How much charge puts BLi⁷⁺'s 4fφ level at −25/18?

An electron in ℝ³ has H = −½Δ − λ(5/r_A + 3/r_B) in atomic units, with A and B fixed 0.6 apart. 4fφ is the lowest level with axial angular momentum 3. We enclose the coupling λ at which its energy is −25/18.

Bounds are rounded outwards (lower ones down, upper ones up), and the denominator ⟨P·WP⟩ is rounded down. Gaps come from the printed bounds.

Put ξ = (r_A+r_B)/0.6, η = (r_B−r_A)/0.6 and ψ = (x+iy)³e^(−0.5ξ)P(ξ,η), with AB along z. Times 2r_Ar_B, the equation becomes LP = λWP, with W = 4.8ξ + 1.2η ≥ 3.6 and
LP = −(ξ²−1)(P_ξξ − P_ξ) − 8ξ(P_ξ − 0.5P) − (1−η²)(P_ηη − 0.25P) + 8ηP_η.
L is symmetric for the weight [(ξ²−1)(1−η²)]³e^(−ξ), under which ξ and η are independent, with ⟨ξ⟩ = 266/37, ⟨ξ²⟩ = 2165/37, ⟨ξ³⟩ = 19714/37, ⟨ξ⁴⟩ = 198773/37, ⟨η²⟩ = 1/9, ⟨η⁴⟩ = 1/33 and ⟨η⁶⟩ = 5/429.

λ is the lowest eigenvalue of this problem, and Temple's bound needs a floor ρ under the second. The values of 1/λ are the eigenvalues of the attraction relative to −½Δ + 25/18. For one charge Z they are (3/5)Z times 1/4 (once), 1/5, 1/6, …, from hydrogen's levels at m = 3. By Weyl's inequality, the sum's second is at most A's second plus B's first. So 1/λ₂ ≤ (3)(1/5) + (9/5)(1/4), and ρ = 20/21 will do. Adding the two top ones already gives λ ≥ 5/6.

L acts as
L(1) = 0.25 + 4ξ − 0.25η²,
L(η) = 8.25η + 4ξη − 0.25η³,
L(ξ) = −1 − 7.75ξ + 5ξ² − 0.25ξη²,
so P = 200 + ξ + 24η has LP = 49 + 792.25ξ + 198η + 5ξ² + 96ξη − 50η² − 0.25ξη² − 6η³ and WP = 960ξ + 240η + 4.8ξ² + 116.4ξη + 28.8η².
Then ⟨P·LP⟩/⟨P·WP⟩ ≈ 1.2579856×10⁶/1498762.2, the mean, is between 0.839349 and 0.83935, so λ ≤ 0.83935. The residual f = LP − 0.84WP is
49 − 14.15ξ − 3.6η + 0.968ξ² − 1.776ξη − 74.192η² − 0.25ξη² − 6η³.
Averaged over η, f² is about 1763.1 − 1152.9ξ + 280.27ξ² − 27.448ξ³ + 0.93702ξ⁴, and its exact coefficients give ⟨f²⟩ ≤ 283. The variance is at most ⟨f²/W⟩/⟨P·WP⟩, and W ≥ 3.6 puts that under 283/(3.6×1498762.2) ≤ 5.25×10⁻⁵. Temple's bound, mean − variance/(ρ − mean), is λ ≥ 0.839349 − 5.25×10⁻⁵/(20/21 − 0.83935) ≥ 0.83888.

Goerisch's device recovers what W ≥ 3.6 wastes: for any polynomial w, ⟨f²/W⟩ ≤ 2⟨fw⟩ − ⟨Ww²⟩ + ⟨(f−Ww)²⟩/3.6. From 78.7 at w = 0, the best w of degrees (0,1) in ξ and η gives 67.0 (λ ≥ 0.838953), (1,2) gives 17.3 (λ ≥ 0.839246), (1,4) gives 17.3 (λ ≥ 0.839246), (2,6) gives 10.2 (λ ≥ 0.839288) and (4,8) gives 7.83 (λ ≥ 0.839302).

At w = 0, dropping any term but the 200 from 200 + ξ + 24η leaves [0.8314, 0.8398] without 24η and [0.83863, 0.83937] without ξ.

Lehmann's method maximizes Temple's bound over all P of given degrees in ξ and η, still with ρ = 20/21. The small w has the same degrees as P, and the large w, which the gap refers to, one more in ξ and two more in η. Each row raises whichever degree turns out to help more.
degrees | λ ≥ (small w) | λ ≥ (large w) | λ ≤ | gap/λ | time
(0,0) | 0.8312 | 0.8385 | 0.8398 | 0.15% | 2 ms
(0,1) | 0.83883 | 0.83922 | 0.83937 | 0.018% | 3 ms
(1,1) | 0.839111 | 0.839297 | 0.839344 | 0.0056% | 6 ms
(1,2) | 0.839273 | 0.839315 | 0.839340 | 0.0030% | 10 ms
(2,2) | 0.8393206 | 0.8393306 | 0.8393379 | 0.00087% | 20 ms
(3,2) | 0.8393317 | 0.8393350 | 0.8393376 | 0.00031% | 40 ms
(4,2) | 0.83933499 | 0.83933644 | 0.83933744 | 0.00012% | 60 ms
(5,2) | 0.83933606 | 0.83933696 | 0.83933742 | 5.5×10⁻⁵% | 90 ms

By scaling, charges 5 and 3 at the distance 0.6λ have the energy (−25/18)/λ². By the virial theorem, distance times energy falls as they part, so BLi⁷⁺ at 0.6 has 4fφ below (−25/18)/0.839338 ≤ −1.654.